A quantum dot of 15 unit cubes in three layers

Layer 1:
· · · · ·
· · · · ·
A B C · ·

Layer 2:
· · D E ·
· F G H ·
I J K L M

Layer 3:
· · · · ·
· · · · ·
· · N O ·

Layers are stacked along z, with x to the right and y up the page. Bound the lowest eigenvalue λ of the continuum −∇² in the union of A to O, with ψ = 0 on its surface. Is the seven-point finite-difference eigenvalue a bound here?

Bounds are rounded outwards (lower ones down, upper ones up). Gaps come from the printed bounds.

Enlarging the dot lowers λ, so the enclosing 5×3×3 box gives λ ≥ π²(1/25 + 1/9 + 1/9) ≥ 2.588. The ball of the same volume 15, with a radius just under 1.5300, lies lower too (Faber–Krahn), so λ ≥ π²/1.5300² ≥ 4.216. Along a wall-to-wall chord of length ℓ, the kinetic energy is at least π²/ℓ² per unit probability. Summed over the axis-parallel chords through a point, 1/ℓ² is 1/25 + 1/9 + 1/9 = 59/225 in K; 1/25 + 1/9 + 1/4 = 361/900 in L; 1/25 + 1/4 + 1/4 = 27/50 in J; 1/9 + 1/9 + 1 = 11/9 in C, G and H; 1/25 + 1/4 + 1 = 129/100 in I; 1/9 + 1/4 + 1 = 49/36 in A, B, D, E, F and N; and no less in M and O. So λ ≥ 59π²/225 ≥ 2.588.

A plane section, which costs at least its own lowest level (certified separately), can replace two of the chords. Each cube then pays for its section and for the chord normal to it.

normal | sections and their lower bounds | a cheapest cube | λ ≥
x | CDGKN 8.00; EHLO 9.35; BFJ 9.58; AI 12.33; M 19.73 | K: 8.00 + π²/25 | 8.39
y | ABCIJKLMNO 3.14; FGH 10.96; DE 12.33 | K: 3.14 + π²/9 | 4.23
z | DEFGHIJKLM 2.65; ABC 10.96; NO 12.33 | K: 2.65 + π²/9 | 3.74

The inscribed 3×1×2 box ABCIJK gives λ ≤ 49π²/36 ≤ 13.44. A better trial state mixes the normalized ground states of four boxes, each extended by zero: u₁ on ABCIJK (3×1×2, level 13.44), u₂ on FGHJKL (3×2×1, level 13.44), u₃ on KLNO (2×1×2, level 14.81) and u₄ on IJKLM (5×1×1, level 20.14). Where they overlap, (∫uᵢuⱼ, ∫∇uᵢ·∇uⱼ) is (0.219, 1.11) for u₁u₂; (0.0593, 0.233) for u₁u₃; (0.440, 5.59) for u₁u₄; (0.291, 1.77) for u₂u₃; (0.544, 6.92) for u₂u₄; (0.443, 5.63) for u₃u₄. These are rounded to the safe side, and ψ = 4u₁ + 5u₂ + 3u₃ − u₄ has ∫ψ² ≥ 58.2952 and ∫|∇ψ|² ≤ 659.862, so λ ≤ 11.32.

Hersch's method gives each shared face its own number p, and adds p∫ψ² over that face to the energy on one side and −p∫ψ² on the other, which changes nothing in total. Each cube then separates into intervals with these Robin coefficients at their ends (∞ at walls), and λ is at least the lowest cube's level. The table gives each interval's two coefficients and its ground state, with rounded constants and coordinates measured within the cube, and adds up the exact levels, each rounded down.

cube | x ends: ground state | y | z | level ≥
A | (∞, −1.6): sinh(1.43x) | (∞, ∞): sin(πy) | (∞, −0.5): sin(1.17z) | −2.04 + 9.86 + 1.35 = 9.17
B | (1.6, −0.3): sin(0.752x + 0.44) | (∞, ∞): sin(πy) | (∞, −1.4): sinh(1.14z) | 0.56 + 9.86 − 1.31 = 9.11
C | (0.3, ∞): sin(1.74(1−x)) | (∞, ∞): sin(πy) | (∞, −2): sinh(1.92z) | 3.03 + 9.86 − 3.67 = 9.22
D | (∞, 0.7): sin(1.92x) | (−2.1, ∞): sinh(2.03(1−y)) | (∞, ∞): sin(πz) | 3.68 − 4.12 + 9.86 = 9.42
E | (−0.7, ∞): sin(0.921(1−x)) | (−1.5, ∞): sinh(1.29(1−y)) | (∞, ∞): sin(πz) | 0.84 − 1.66 + 9.86 = 9.04
F | (∞, −0.7): sin(0.921x) | (−1.5, ∞): sinh(1.29(1−y)) | (∞, ∞): sin(πz) | 0.84 − 1.66 + 9.86 = 9.04
G | (0.7, 0.6): cos(1.08x − 0.57) | (−1.4, 2.1): sinh(1.36(1−y) + 0.77) | (∞, ∞): sin(πz) | 1.16 − 1.86 + 9.86 = 9.16
H | (−0.6, ∞): sin(1.05(1−x)) | (−1.3, 1.5): sinh(1.28(1−y) + 1.3) | (∞, ∞): sin(πz) | 1.10 − 1.66 + 9.86 = 9.30
I | (∞, −2.1): sinh(2.03x) | (∞, ∞): sin(πy) | (0.5, ∞): sin(1.84(1−z)) | −4.12 + 9.86 + 3.37 = 9.11
J | (2.1, −0.8): sinh(0.516x + 0.25) | (∞, 1.5): sin(2.17y) | (1.4, ∞): sin(2.15(1−z)) | −0.27 + 4.72 + 4.61 = 9.06
K | (0.8, 0.9): cos(1.22x − 0.58) | (∞, 1.4): sin(2.15y) | (2, 2): cos(1.72z − 0.86) | 1.48 + 4.61 + 2.96 = 9.05
L | (−0.9, 3.2): sinh(0.576(1−x) + 0.18) | (∞, 1.3): sin(2.12y) | (∞, 1.7): sin(2.22z) | −0.34 + 4.49 + 4.94 = 9.09
M | (−3.2, ∞): sinh(3.19(1−x)) | (∞, ∞): sin(πy) | (∞, ∞): sin(πz) | −10.18 + 9.86 + 9.86 = 9.54
N | (∞, 0.4): sin(1.79x) | (∞, ∞): sin(πy) | (−2, ∞): sinh(1.92(1−z)) | 3.20 + 9.86 − 3.67 = 9.39
O | (−0.4, ∞): sin(1.26(1−x)) | (∞, ∞): sin(πy) | (−1.7, ∞): sinh(1.55(1−z)) | 1.59 + 9.86 − 2.42 = 9.03

Hence λ ≥ 9.03, set by O, which beats the planes' 8.39. Subdividing tightens this. Each row below uses the optimal p on its grid for the lower bound, and Rayleigh–Ritz with piecewise triquadratic functions for the upper one. Graded parts grow as 1:3:5 from both ends.

parts per side | numbers p | functions | lower | upper | gap/upper | time
1 | 20 | 41 | 9.12 | 10.39 | 12% | 10 ms
2 equal | 260 | 603 | 9.39 | 10.20 | 7.9% | 60 ms
4 equal | 2480 | 6167 | 9.71 | 10.10 | 3.9% | 0.5 s
4 graded | 2480 | 6167 | 9.81 | 10.08 | 2.7% | 0.7 s
6 graded | 8820 | 22451 | 9.92 | 10.06 | 1.4% | 6.4 s

On a box, the seven-point Laplacian always underestimates λ. On this region it gives, in floating point:

spacing | inner points | eigenvalue | verdict
1/2 | 41 | 9.81 | too low
1/3 | 212 | 10.17 | too high
1/4 | 603 | 10.22 | too high
1/6 | 2405 | 10.20 | too high
1/8 | 6167 | 10.17 | too high

It errs on both sides, so it is no bound of either kind.